A strict-correlation bound on the ground state of four electrons hopping on 8 sites of a triangular lattice

A finite lattice model has four spin-½ electrons, at most two per site. Along two unit vectors at 60°, the sites are A (1,0), B (2,0), C (0,1), D (1,1), E (2,1), F (3,1), G (0,2), H (2,2):

   A B
  C D E F
   G   H

The softened Coulomb pair energy 180/(r + 2) is rounded to w = 60, 48, 45, 39, 36 at squared distances r² = 1, 3, 4, 7, 9. A pair on one site has w = 90. A neutralizing background, −(1/2)Σ_j w_ij, gives the rounded site energies v = A −222, B −228, C −219, D −242, E −236, F −209, G −218, H −213. With n_i counting the particles on site i, the Hamiltonian is Ĥ = T + Σ v_i n_i + W, where W is the total repulsion and T hops with amplitude −t = −15 along the bonds AB, AC, AD, BD, BE, CD, CG, DE, DG, EF, EH, FH. E₀ is its lowest eigenvalue.

Bounds are rounded outwards (lower ones down, upper ones up). Gaps come from the printed numbers.

The pair energies are
   A  B  C  D  E  F  G  H
A 90 60 60 60 48 39 48 39
B    90 48 60 60 48 45 45
C       90 60 45 36 60 39
D          90 60 45 60 48
E             90 60 48 60
F                90 39 60
G                   90 45
H                      90

Upper bounds. Without hopping, the best configuration (list of occupied sites) is AEFG, with repulsion 48 + 39 + 48 + 60 + 48 + 39 = 282 and site energy −885, so E₀ ≤ −603. A trial vector from diagonalizing 784 states of least |S_z| gives E₀ ≤ −737.97, with ⟨n⟩ = A 0.43, B 0.31, C 0.54, D 0.60, E 0.73, F 0.54, G 0.32, H 0.53. Gaps are relative to the 134.97 that hopping gains.

Lower bounds. For any potential u, Ĥ = (T + Σ (v_i + u_i) n_i) + (W − Σ u_i n_i). The first part describes free fermions, and is at least the sum of its lowest filled levels, which are rounded down here. The second is classical, and is at least its minimum over the 266 configurations.
1. Take u = 0. The filled levels sum to −2·281.03 − 2·250.94 = −1063.94. The classical minimum is 270, at AFGH. So E₀ ≥ −793.94 (gap 41%).
2. Take u = −v, which leaves bare hopping. The filled levels sum to −2·49.86 − 2·28.88 = −157.48. The classical minimum is 282 − 885 = −603, at AEFG. So E₀ ≥ −760.48 (gap 17%).
3. Take the mean field of the trial occupations, Σ_{j≠i} w_ij ⟨n_j⟩ + 45⟨n_i⟩, rounded and shifted: u = (8, 20, 3, 27, 22, 0, 7, 5). The filled levels sum to −2·263.12 − 2·240.23 = −1006.70. The classical minimum is 282 − 40 = 242, at ABGH. So E₀ ≥ −764.70 (gap 20%).
4. Maximize over u, which is Kohn–Sham theory with the strictly correlated functional, and round: u = (6, 15, 3, 30, 27, 0, 3, 6). The filled levels sum to −2·262.97 − 2·239.01 = −1003.96. The classical minimum is 315 − 69 = 246, at ADEH (tied with AEFG, AEGH, BCDH, BCEH, CDEF and CDEH). So E₀ ≥ −757.96 (gap 15%).

Before u is rounded, mixtures of the free ground states and of the classical minima share one density, A 0.43, B 0.34, C 0.57, D 0.59, E 0.75, F 0.52, G 0.32, H 0.48 (uncertified). The determinant of the filled levels is itself a trial state, with energy at most −733.8. The gap of 19.99 has two sources: the trial vector lies 3.32 above step 4's sum of levels and 16.67 above its classical minimum. Eight of the vector's likeliest configurations are
configuration | repulsion W | Σu | W − Σu above its minimum | probability
CDEF | 60 + 45 + 36 + 60 + 45 + 60 = 306 | 60 | 0 | 0.042
CDEH | 60 + 45 + 39 + 60 + 48 + 60 = 312 | 66 | 0 | 0.040
ADEH | 60 + 48 + 39 + 60 + 48 + 60 = 315 | 69 | 0 | 0.032
ADEF | 60 + 48 + 39 + 60 + 45 + 60 = 312 | 63 | 3 | 0.031
ACEH | 60 + 48 + 39 + 45 + 39 + 60 = 291 | 42 | 3 | 0.029
ACEF | 60 + 48 + 39 + 45 + 36 + 60 = 288 | 36 | 6 | 0.028
CDFH | 60 + 36 + 39 + 45 + 48 + 60 = 288 | 39 | 3 | 0.024
ADFH | 60 + 39 + 39 + 45 + 48 + 60 = 291 | 42 | 3 | 0.021

Changing the hopping, with u optimized anew and each gap relative to that hopping's gain:
t | E₀ ≥, with u = 0 | E₀ ≥, best u | E₀ ≤ | gap
1 | −686.9 | −612.63 | −605.45 | 293%
3 | −693.0 | −633.01 | −620.22 | 74%
10 | −745.7 | −705.68 | −687.08 | 22%
15 | −794.0 | −757.96 | −737.97 | 15%
30 | −947.0 | −914.87 | −893.54 | 7.3%
100 | −1678.8 | −1649.20 | −1626.85 | 2.2%